Weighted cluster bounds for the spinless t–V model on a chain with hexagons, 7-rings and five sites per cell at n = 1/2

Spinless fermions move on an infinite one-dimensional lattice with sites A, B, C, D and E in each cell. Each cell's bonds, with the far end's cell offset in brackets, are of four types:
  α: A–B, D–B(1)
  β: A–C, D–E
  γ: C–E
  δ: A–C(1), E–D(1)
Coordination numbers are 3 for A, C, D and E, and 2 for B.

  H = Σ_bonds [−t T_ij + V q_i q_j],

with T_ij = c†_i c_j + h.c. and q_i = n_i − ½. Here t = 1 and V = 4. There are n = 1/2 fermions per site, or 5/2 per cell, and e is the ground-state energy per site. How well do clusters of 2 to 14 sites bound e from below?

Bounds are rounded outwards (lower ones down, upper ones up), and a tiny safety margin can shift even round values. Unless stated otherwise, gaps and percentages come from the printed numbers.

Single bonds. First write H as a sum of two-site operators h.
  α, 2 per cell (1 = A, 2 = B): h = −T_12 + 4 q_1 q_2. With N = 0 to 2 fermions the lowest levels are 1, −2 and 1.
  β, 2 per cell (1 = A, 2 = C): the same h as α.
  γ, 1 per cell (1 = C, 2 = E): the same h as α.
  δ, 2 per cell (1 = A, 2 = C): the same h as α.
The minima add, so e ≥ [2 × (−2) + 2 × (−2) − 2 + 2 × (−2)]/5 = −2.8000.

Upper bounds come from trial states. Uncorrelated sites, filled at random, have energy 0. A Hartree–Fock state in a quadrupled cell (densities that differ by up to 0.86 on equivalent sites) gives e ≤ −1.3056. Matrix-product states of bond dimension 16 and 40 give e ≤ −1.3373 and −1.3471. A gap is the distance from a lower bound to −1.3471, relative to the energy 1.3471 gained over the uncorrelated sites.

Anderson's clusters. Averaging a ground state over the lattice's symmetries keeps its energy and gives equivalent terms equal means. The equivalent sites are A ~ D and C ~ E. So if a cluster operator h has the same total coefficient, for each type of term, as one cell of H − μ Σ q_i, then 5e = ⟨h⟩, which is at least the lowest level λ of h over all sectors of particle number. Each bound has its own best μ, and a cluster's means refer to a mixture of the lowest states of h with the right density. Several clusters (I, II, …) may share h, and then their λ add. In equal sharing, each of them counts once for every symmetric copy that it has per cell. The table gives the lower bound on e when each total is shared equally, and when the shares are optimized. Sites are named by position, so B1 is site B of cell 1.
row | sites | shape | bonds | largest sector | equal weights | optimized | gap | seconds
(a) | A0 B0 C0; A0 C1 E1; A0 C0 E0 | path; path; path | 1α 1β; 1γ 1δ; 1β 1γ | 3 | −2.1296 | −1.9673 | 46% | 0.1
(b) | A0 B0 C0; A0 C1 E1; D0 A1 B1 | path; path; path | 1α 1β; 1γ 1δ; 2α | 3 | −2.0222 | −1.9673 | 46% | 0.1
(c) | A0 B0 C0 C1; A0 A1 C1 E1; D0 E0 A1 B1 | star; star; path | 1α 1β 1δ; 1β 1γ 1δ; 2α 1β | 6 | −1.8121 | −1.7205 | 28% | 0.1
(d) | A0 B0 C0 E0 C1; A0 D0 A1 B1 C1; A0 C0 D0 E0 D1 | tree; path; tree | 1α 1β 1γ 1δ; 2α 1β 1δ; 2β 1γ 1δ | 10 | −1.8283 | −1.6869 | 25% | 0.3
(e) | A0 B0 C0 E0 C1; A0 A1 B1 C1 E1; D0 A1 B1 C1 C2 | tree; tree; tree | 1α 1β 1γ 1δ; 1α 1β 1γ 1δ; 2α 1β 1δ | 10 | −1.7668 | −1.6742 | 24% | 0.3
(f) | A0 A1 B1 C1 E1 C2; A0 D0 E0 A1 B1 C1 | tree; path | 1α 1β 1γ 2δ; 2α 2β 1δ | 20 | −1.8077 | −1.6715 | 24% | 0.3
(g) | A0 A1 B1 C1 E1 C2; A0 D0 A1 B1 C1 E1 | tree; tree | 1α 1β 1γ 2δ; 2α 1β 1γ 1δ | 20 | −1.7022 | −1.6665 | 24% | 0.3
(h) | A0 D0 A1 B1 C1 E1 C2 | tree | 2α 1β 1γ 2δ | 35 | −1.7066 | −1.6426 | 22% | 0.1
(i) | A0 D0 A1 B1 C1 D1 E1 C2 | tree | 2α 2β 1γ 2δ | 70 | −1.8226 | −1.6399 | 22% | 0.2
(j) | A0 B0 C0 D0 A1 B1 C1 E1 | tree | 3α 2β 1γ 1δ | 70 | −1.6849 | −1.6533 | 23% | 0.2
(k) | A0 B0 C0 D0 E0 A1 B1 C1 D1 | 7-ring, two dangling sites | 3α 3β 1γ 2δ | 126 | −1.5904 | −1.5422 | 14% | 0.3
(l) | A0 B0 C0 D0 A1 B1 C1 E1 C2 | tree | 3α 2β 1γ 2δ | 126 | −1.7334 | −1.6209 | 20% | 0.3
(m) | A0 B0 C0 D0 E0 A1 B1 C1 D1 E1 | 6-ring, two 7-rings, one dangling site | 3α 4β 2γ 2δ | 252 | −1.5828 | −1.5243 | 13% | 0.6
(n) | D0 A1 B1 C1 D1 A2 B2 C2 E2 C3 | tree | 4α 2β 1γ 2δ | 252 | −1.7998 | −1.6190 | 20% | 0.7
(o) | A0 C0 D0 E0 A1 B1 C1 D1 E1 A2 B2 C2 | 6-ring, three 7-rings | 4α 5β 2γ 3δ | 924 | −1.6004 | −1.4913 | 11% | 2
(p) | A0 B0 C0 D0 E0 A1 B1 C1 D1 E1 B2 C2 | 6-ring, two 7-rings, three dangling sites | 4α 4β 2γ 3δ | 924 | −1.5924 | −1.5091 | 12% | 2
(q) | A0 C0 D0 E0 A1 B1 C1 D1 E1 A2 B2 C2 D2 E2 | two 6-rings, four 7-rings | 4α 6β 3γ 4δ | 3432 | −1.5445 | −1.4588 | 8.3% | 4
With equal weights (d), (f), (h), (i), (l), (n), (o) and (p) each lose to some smaller cluster. Optimized, (k) with 9 sites beats every equal-weight row.

Number the sites as listed, from 1. Row (a) has bonds α 12, β 13 in I, γ 23, δ 12 in II and β 12, γ 23 in III. Its optimized weights, at μ = 0, round to
  h on I = −2 T_12 − 2 T_13 + 8 q_1 q_2 + 8 q_1 q_3.
  h on II = −T_23 − 2 T_12 + 4 q_2 q_3 + 8 q_1 q_2.
  h on III = 0, so it is unused.
With 0, 1, 2, … fermions the lowest levels are about 4.00, −5.464, −5.464, 4.00 on I; 3.00, −4.372, −4.372, 3.00 on II; 0.000, 0.000, 0.000, 0.000 on III. The proved minima give e ≥ [−5.4642 − 4.3723 − 0.0001]/5 ≥ −1.9674. Keeping more decimals of the minima gives −1.9673.

Row (i) has bonds α 24 34, β 35 67, γ 57, δ 15 38. In its certificate, at μ = 0, h is the sum over rows of the coefficient times the average of the operators.
operators | equal share | mean at equal shares (uncertified) | optimized coefficient, rounded
T_ij on α bonds, total −2:
  T_24 | 1/2 | 0.84 | −0.66
  T_34 | 1/2 | 0.24 | −1.34
T_ij on β bonds, total −2:
  T_35 | 1/2 | 0.21 | −1.83
  T_67 | 1/2 | 0.84 | −0.17
T_ij on δ bonds, total −2:
  T_15 | 1/2 | 0.72 | −0.86
  T_38 | 1/2 | 0.72 | −1.14
q_i q_j on α bonds, total 8:
  q_2 q_4 | 1/2 | −0.24 | −0.23
  q_3 q_4 | 1/2 | −0.13 | 8.23
q_i q_j on β bonds, total 8:
  q_3 q_5 | 1/2 | −0.13 | 8.09
  q_6 q_7 | 1/2 | −0.24 | −0.09
q_i q_j on δ bonds, total 8:
  q_1 q_5 | 1/2 | −0.23 | 3.06
  q_3 q_8 | 1/2 | −0.23 | 4.94
The terms that leave no choice add −T_57 + 4 q_5 q_7.
The levels are about 7.00, −4.82, −7.13, −8.199, −8.199, −8.199, −7.13, −4.82, 7.00. The proved minimum gives e ≥ −8.1995/5 = −1.6399. Equal weights let ⟨T_67⟩ exceed ⟨T_35⟩ by 0.63, and the optimum brings both to about 0.31.

Reweighting (i) gains 0.1827, or 38% of its gap at equal weights. By the unrounded bounds of separate runs, reweighting only q_i q_j gives 69% of that gain, only T_ij gives 68% and only q_i gives under 1%. Reweighting all but q_i q_j gives 68%, all but T_ij gives 69% and all but q_i gives over 99%.

The gap 0.2928 of (i) splits among the terms of H by the difference of their uncertified means:
term | coefficient per site | mean in the bound | in the best trial state | part of the gap
T_ij on α bonds | −0.4 | 0.385 | 0.448 | −0.025
T_ij on β bonds | −0.4 | 0.307 | 0.287 | 0.008
T_ij on γ bonds | −0.2 | 0.372 | 0.470 | −0.020
T_ij on δ bonds | −0.4 | 0.315 | 0.318 | −0.001
q_i q_j on α bonds | 1.6 | −0.211 | −0.176 | 0.056
q_i q_j on β bonds | 1.6 | −0.196 | −0.119 | 0.123
q_i q_j on γ bonds | 0.8 | −0.215 | −0.182 | 0.026
q_i q_j on δ bonds | 1.6 | −0.212 | −0.133 | 0.126

Result: −1.4588 ≤ e ≤ −1.3471, a gap of 8.3%. The lower bound comes from row (q), by a separate certificate that is not shown. The best mean-field energy found, −1.3056, is too high by 0.0415 to 0.1532.